A one-dimensional cluster ABC with contact forces

The real line holds one particle A of mass 2, one particle B of mass 1 and one particle C of mass 3. H = Σpᵢ²/2mᵢ + Σgᵢⱼδ(xᵢ − xⱼ) over three pairs (ħ = 1), where g(AB) = −1, g(AC) = −3 and g(BC) = −2. Is ABC stable, and where is the bottom E of its spectrum?

Decimal bounds, including those on the margin of stability, are rounded outwards (lower ones down, upper ones up). Percentages come from the printed bounds.

A pair of reduced mass μ has the cusp exp(−κ|x|), with κ = −μg: κ(AB) = 1 × 2/3 = 2/3, κ(AC) = 3 × 6/5 = 18/5 and κ(BC) = 2 × 3/4 = 3/2. So AB is bound at −½ × 2/3 × 1 = −1/3, AC is bound at −½ × 18/5 × 3 = −27/5 and BC is bound at −½ × 3/2 × 2 = −3/2.

Hall–Post: the internal kinetic energy is the sum of the pairs' relative ones with weights (mᵢ + mⱼ)/6, and each weight divides that pair's energy. That gives E ≥ −(1/3)/(1/2) − (27/5)/(5/6) − (3/2)/(2/3) = −2819/300 ≥ −9.3967.

Barta: E is at least the least Hψ/ψ of any positive ψ. The product ψ of the three cusps cancels every δ, and decays in each gap at the rate a = Σκ of the pairs spanning it. With vᵢ = −∂ᵢ ln ψ/mᵢ, the three orderings up to reflection have
ordering | a | v | Hψ/ψ = −Σ½mv² | probability
ABC | 64/15, 51/10 | −32/15, −5/6, 17/10 | −1024/225 − 25/72 − 867/200 = −277/30 | 65/346
ACB | 64/15, 13/6 | −32/15, 7/10, 13/6 | −1024/225 − 147/200 − 169/72 = −229/30 | 153/346
BAC | 13/6, 51/10 | −13/6, −22/15, 17/10 | −169/72 − 484/225 − 867/200 = −53/6 | 64/173
The least value, in ABC, proves E ≥ −277/30 ≥ −9.2334. The probabilities go as 1/Πa, and averaging gives E ≤ −43481/5190 ≤ −8.3778.

The v need not be a gradient. Squaring ∂ᵢ + mᵢvᵢ proves E ≥ −max Σ½mv² whenever the separation speeds of two neighbours, before and after their exchange, add up to at least −2g: 2 for AB, 6 for AC and 4 for BC. The optimum rounds to this, with v reversed and negated in mirror images.
ordering | v | Σ½mv²
ABC | −2.04, −0.79, 1.62 | 8.41025
ACB | −2.22, 0.72, 2.31 | 8.37405
BAC | −2.16, −1.41, 1.65 | 8.40465
In ACB, for instance, AC has 2.94 + 3.06 = 6 with CAB and CB has 1.59 + 2.41 = 4 with ABC. Hence E ≥ −8.41025.

For an upper bound, let the rate in a gap depend freely on the two groups that it separates: a = 4.3 for A–BC, 2.2 for B–AC and 5 for C–AB.
ordering | probability | v | Σ½mv² | contacts Σga
ABC | 0.1913 | −2.15, −0.7, 5/3 | 9.034 | −4.3 − 10 = −14.3
ACB | 0.4348 | −2.15, 0.7, 2.2 | 7.778 | −12.9 − 4.4 = −17.3
BAC | 0.3739 | −2.2, −1.4, 5/3 | 8.547 | −2.2 − 15 = −17.2
The unrounded entries give E ≤ −8.3831, and sums of 3, 8 and 24 such functions give −8.3849, −8.3865 and −8.3869 (0.42 s).

Against E ≤ −8.3869, relative gaps are 12% for Hall–Post, 10% for Barta and 0.072% for the unrounded v, whose bound is −8.3929 (9 ms). Uncertified, the optimum's multipliers (and the trial state) give probability 0.422 (0.429) to ACB, 0.378 (0.376) to BAC and 0.200 (0.195) to ABC, while ⟨δ⟩ is 1.63 (1.65) for AB, 3.75 (3.75) for AC and 1.95 (1.94) for BC.

Thresholds are −27/5 for B + AC, −3/2 for A + BC and −1/3 for C + AB. So ABC is stable, by at least 2.9869 and at most 2.9929, against B + AC.